Delsarte–Yudin and Cohn–Woo three-point bounds for 25 particles on the sphere S⁴ with the Riesz repulsion 1/√r

N = 25 classical particles lie on the unit sphere in ℝ⁵, and r is the chord between two. The energy E sums 1/√r over all 300 pairs, and E₀ is its minimum.

Bounds are rounded outwards (lower ones down, upper ones up). The percentages that pairs and triples leave or close come from the printed bounds, and shares of the slack are rounded so that they add up.

With t = x·y = 1 − r²/2, a pair has f(t) = 1/(2 − 2t)^(1/4). The zonal polynomials of S⁴ are P₁ = t, P₂ = (5t² − 1)/4, P₃ = (7t³ − 3t)/4, P₄ = (21t⁴ − 14t² + 1)/8, P₅ = (33t⁵ − 30t³ + 5t)/8, … By the addition theorem, each structure factor S_k = 1 + (2/25) Σ_pairs P_k(t) is a sum of squares. For h = Σ c_k P_k,
E = 312.5 c₀ − 12.5 h(1) + Σ_pairs (f − h) + 12.5 Σ_(k≥1) c_k S_k,
so E₀ ≥ 312.5 c₀ − 12.5 h(1) if h ≤ f and c₁, c₂, … ≥ 0.

Where should h touch f? The uniform moments are ⟨t^j⟩ = 0, 1/5, 0, 3/35, 0, … If S₁ to S_m vanished, a particle's 24 partners would have Σ t^j = 25⟨t^j⟩ − 1 = −1, 4, −1, 8/7, −1, … up to j = m. Rule m, the Gauss or Radau quadrature for these sums, puts w partners at each root t of a polynomial. As f's derivatives are nonnegative, its Hermite interpolant there is an h ≤ f. Each has c_k ≥ 0, and proves E₀ ≥ 12.5 Σ w f. The last column is the rule's own 1 + Σ w P_(m+1)(t), which no real configuration can make negative. All entries are calculated from the unrounded t and w.
m | polynomial | t (w) | f(t) | lower bound | S_(m+1)
1 | 24t + 1 | −1/24 (24) | 0.8324 | 249.70 | −4.9
2 | (t + 1)(23t − 3) | −1 (3.65), 3/23 (20.35) | 0.7071, 0.8708 | 253.76 | −4.6
3 | 19t² + 4t − 3 | −0.516 (10.14), 0.306 (13.86) | 0.7578, 0.9212 | 255.646 | −0.79
4 | (t + 1)(21t² + 2t − 3) | −1 (0.63), −3/7 (10.72), 1/3 (12.66) | 0.7071, 0.7692, 0.9306 | 255.8043 | 1.1
At m = 5, 7t³ + 14t² + t − 2 has a root outside (−1, 1). Rule 4 has S₆ = 3.5, S₇ = −0.32, S₈ = 0.53, S₉ = 0.70, S₁₀ = 1.9. Imposing S_k ≥ 0 up to k = 18 gives 255.8078.

For an explicit h of degree 4, round the nodes to −1, −0.4, −0.4, 0.3, 0.3 (doubled where h is tangent). Calculated unrounded and shown to 6 decimals, f's divided differences are
order 0: 0.707107, 0.773055, 0.773055, 0.919323, 0.919323
order 1: 0.109914, 0.138046, 0.208954, 0.32833
order 2: 0.046886, 0.101297, 0.170537
order 3: 0.041855, 0.098914
order 4: 0.043892
h = 0.707107 + 0.109914(t + 1) + 0.046886(t + 1)(t + 0.4) + 0.041855(t + 1)(t + 0.4)² + 0.043892(t + 1)(t + 0.4)²(t − 0.3)
= 0.840365 + 0.210117t + 0.140659t² + 0.107692t³ + 0.043892t⁴
= 0.872259 + 0.256271 P₁ + 0.135936 P₂ + 0.061538 P₃ + 0.016721 P₄.
Here f − h = (t + 1)(t + 0.4)²(t − 0.3)² f⁽⁵⁾(ξ)/120 ≥ 0, h(1) = 1.342725 and E₀ ≥ 255.796.

Could real particles follow rule 4? Call its shells A, B, C. The polynomials ℓ_a = Σ ℓ_ak P_k that are 1 on shell a and 0 on the others are 0.075 + 0.125 P₁ + 1.05 P₂, 0.3063 − 1.5313 P₁ − 1.8375 P₂, 0.6188 + 1.4063 P₁ + 0.7875 P₂. Sums of their products would be uniform averages, so a pair in shell c, at t, would carry 25 Σ ℓ_ak ℓ_bk P_k(t)/n_k − ℓ_a(1)δ_bc − ℓ_b(1)δ_ac triangles with the other sides a and b, where n_k = 1, 5, 14 counts harmonics. The table uses the unrounded t and ℓ, and takes each triangle on one of its sides.
ab on c | Gram determinant | count
AA on A | −4 | −0.469
AB on A | −2.041 | 1.148
AC on A | −0.444 | −1.055
BB on A | −0.735 | −3.35
BC on A | −0.009 | 12.92
CC on A | −0.444 | 0.791
BB on B | 0.292 | 3.322
BC on B | 0.644 | 6.592
CC on B | 0.499 | 5.311
CC on C | 0.741 | 7.119
The count is negative for AA on A, AC on A and BB on A. The count is positive, although a negative determinant forbids the triangle, for AB on A, BC on A and CC on A.

For three distinct particles x, y, z let u = x·y, v = x·z, p = y·z − uv and q = (1 − u²)(1 − v²). The zonal polynomials of the azimuths about x become Q₀ = 1, Q₁ = p, Q₂ = (4p² − q)/3, Q₃ = 2p³ − pq, Q₄ = (16p⁴ − 12p²q + q²)/5, Q₅ = (16p⁵ − 16p³q + 3pq²)/3, … Averaged over triples, M_k[i, j] = 23⟨u^i v^j Q_k⟩ + ⟨u^(i+j) (1 − u²)^k⟩ is positive semidefinite, by the same addition theorem, and the Gram determinant requires q ≥ p². A semidefinite program adds this up to total degree D, and interval arithmetic verifies its bound.
D | moments | nearest shells t (w) with w > 0.06, uncertified | lower bound | seconds
8 | 40 | −1 (0.3), −0.86 (0.8), −0.41 (10.4), 0.25 (1.2), 0.34 (11.3) | 255.8238 | 0.1
10 | 66 | …, −0.82 (0.9), −0.45 (7.5), −0.26 (3.1), 0.34 (11.9), 0.49 (0.3) | 255.8429 | 0.2
12 | 101 | …, −0.7 (1.5), −0.47 (4.6), −0.31 (5.2), 0.18 (1.2), 0.35 (11.2) | 255.8484 | 1.2
14 | 146 | …, −0.64 (2), −0.39 (7.7), −0.2 (1.3), 0.22 (2.3), 0.36 (10.1) | 255.8531 | 4.6
16 | 203 | …, −0.43 (4.9), −0.3 (4), 0.04 (0.9), 0.3 (3.9), 0.37 (7.8) | 255.8556 | 7.0

The best of 1000 numerical descents has, numerically, 5 kinds of site (8 + 8 + 6 + 2 + 1), with t from −0.957 to 0.445. Its verified energy gives 255.8556 ≤ E₀ ≤ 255.8945. Random positions average 264.476, so the correlation energy (the amount that the upper bound saves) is 8.582. Pairs alone leave 1.0% of the correlation energy. Triples close 18.5% of that at D = 8, 40.5% at D = 10, 46.8% at D = 12, 52.2% at D = 14 and 55.1% at D = 16, leaving 0.45%.

At D = 10 the gain over pairs (uncertified) falls to 92% without M₀, 16% without M₁, 39% without M₂ and 22% without M₃. It stays above 95% without any one of q ≥ p², M₄ and M₅. At D = 16, S₁ to S₈ are 0, 0.00061, 0, 0.062, 1.4, 2.6, 0.41, 0.53 in the relaxed optimum (where 0 means under 10⁻⁴) and 5.1×10⁻⁸, 0.0015, 0.0034, 0.060, 1.6, 2.2, 0.59, 0.51 in the trial. On the trial, the certificate's slack comes from penalized triangles (42%), M₂ (17%), M₃ (15%), M₄ (13%), M₁ (8%) and smaller terms (5%). No pair's slack can exceed the gap, so interval bounds on it show that a ground state has every r ≥ 0.4.